Order of two Bloch levels at k = (1, 0) in a centred rectangular lattice with plane group c2mm

A particle in the infinite continuum has H = −∇² + V, with

V = 3 C₁
C₁ = cos x cos y

The coordinates are the phases bᵢ·r of the conventional cell's reciprocal basis, so ∇² = ∂x² + 2∂y², with energies in units of ħ²b₁²/2m. Reciprocal vectors G = (h, j) have integer entries with h + j even, and |G|² = h² + 2j².

At Bloch vector k = (1, 0), sector A is even under (x, y) → (−x, y) and (x, −y). Sector B is even under (x, −y), and odd under (−x, y). Bound their lowest levels, E_A and E_B, and Δ = E_B − E_A.

Bounds are rounded outwards (lower ones down, upper ones up). Percentages, and bounds on Δ for this V, come from the printed numbers.

Term by term, V ≥ v = −(3×1) = −3.

Sector A has symmetrized waves of kinetic energy 1, 2, 6, …, of which four are needed.

function | kinetic energy t | mean square
f₁ = cos x | 1 | 1/2
f₂ = cos y | 2 | 1/2
f₃ = cos 2x cos y | 6 | 1/4
f₄ = cos x cos 2y | 9 | 1/4

C₁f₁ = (1/2) f₂ + (1/2) f₃
Vf₁ = 1.5 f₂ + 1.5 f₃
C₁f₂ = (1/2) f₁ + (1/2) f₄
Vf₂ = 1.5 f₁ + 1.5 f₄

So f₁ has energy θ = 1, and squared couplings (after normalization) w₂ = 1.5² = 2.25 and w₃ = 1.5²/2 = 1.125. Orthogonal to f₁ and f₂, H ≥ t + v ≥ 6 − 3 = 3. So E = −0.37 is a lower bound if the Schur complement of H − E on f₁ and f₂ is nonnegative. Each other function lowers that by at most the product of its couplings over t + v − E, which leaves 1/2 × [[a, b], [b, c]], with
a = 1.37 − 1.125/3.37 ≥ 1.036
c = 2.37 − 1.125/6.37 ≥ 2.193
b = 1.5
As a > 0 and ac ≥ b², E_A ≥ −0.37. From above, f₁ + u f₂ has energy (1 + 3 u + 2 u²)/(1 + u²), and u = −0.72 gives E_A ≤ −0.08.

Sector B starts at t = 1, 6, 9, …, of which five are needed.

function | t | mean square
g₁ = sin x | 1 | 1/2
g₂ = sin 2x cos y | 6 | 1/4
g₃ = sin 3x | 9 | 1/2
g₄ = sin x cos 2y | 9 | 1/4
g₅ = sin 3x cos 2y | 17 | 1/4

C₁g₁ = (1/2) g₂
Vg₁ = 1.5 g₂
C₁g₂ = (1/4) g₁ + (1/4) g₃ + (1/4) g₄ + (1/4) g₅
Vg₂ = 0.75 g₁ + 0.75 g₃ + 0.75 g₄ + 0.75 g₅

Here θ = 1, and w₂ = 1.5²/2 = 1.125. Keeping g₁ and g₂, with E = 0.768 below 9 − 3:
a = 0.232
c = 2.616 − 0.84375/5.232 − 0.28125/13.232 ≥ 2.4334
b = 0.75
As a > 0 and ac ≥ b², E_B ≥ 0.768. From above, g₁ + u g₂ has energy (1 + 1.5 u + 3 u²)/(1 + 0.5 u²), and u = −0.29 gives E_B ≤ 0.785.

So far 0.848 ≤ Δ ≤ 1.155, which already puts A lower. Now let P project on a sector's n functions of least kinetic energy, listed above or not. Ritz's upper bound ignores the rest. Schur's lower bound keeps the couplings to them, but lowers V to −3 among them. Aronszajn's lowers W = V + 3 ≥ 0 to WP(PWP)⁻¹PW, and also bounds the second level, which Temple's inequality needs.

sector | n | Ritz (upper) | Schur | Aronszajn | Temple | (upper − best lower)/splitting | time
A | 1 | 1.00 | −1.86 | −1.26 | −9.33 | 218% | 4 ms
A | 3 | −0.202 | −0.289 | −0.276 | −0.375 | 7.2% | 3 ms
A | 8 | −0.26046 | −0.26068 | −0.26067 | −0.26177 | 0.020% | 3 ms
A | 19 | −0.26064692 | −0.26064693 | −0.26064693 | −0.26064693 | 9.7×10⁻⁷% | 7 ms
B | 1 | 1.00 | 0.54 | 0.59 | 0.59 | 40% | 3 ms
B | 4 | 0.7759 | 0.7739 | 0.7739 | 0.7707 | 0.19% | 3 ms
B | 10 | 0.7742634 | 0.7742615 | 0.7742616 | 0.7742522 | 0.00017% | 4 ms

Hence 1.03490852 ≤ Δ ≤ 1.03491033, and A is lower. Among all the levels at this k (uncertified), E_A is band 1 and E_B is band 2.

First-order perturbation theory gives Δ = 0, missing the splitting. Second order gives 1 − 2.25/1 − 1.125/5 ≈ −1.47500 for A, which is provably too low, by about 117% of |Δ|. For B it gives 1 − 1.125/5 ≈ 0.77500, which is provably too high, by about 0.071% of |Δ|.

With λV in place of V, the two unrounded second-order sums predict Δ ≈ 2.25 λ².

λ | predicted | certified Δ
−1 | 2.25 | [1.03, 1.04]
0.25 | 0.141 | [0.124, 0.125]
0.5 | 0.563 | [0.395, 0.396]
1 | 2.25 | [1.03, 1.04]
2 | 9.00 | [2.25, 2.26]
4 | 36.0 | [4.04, 4.05]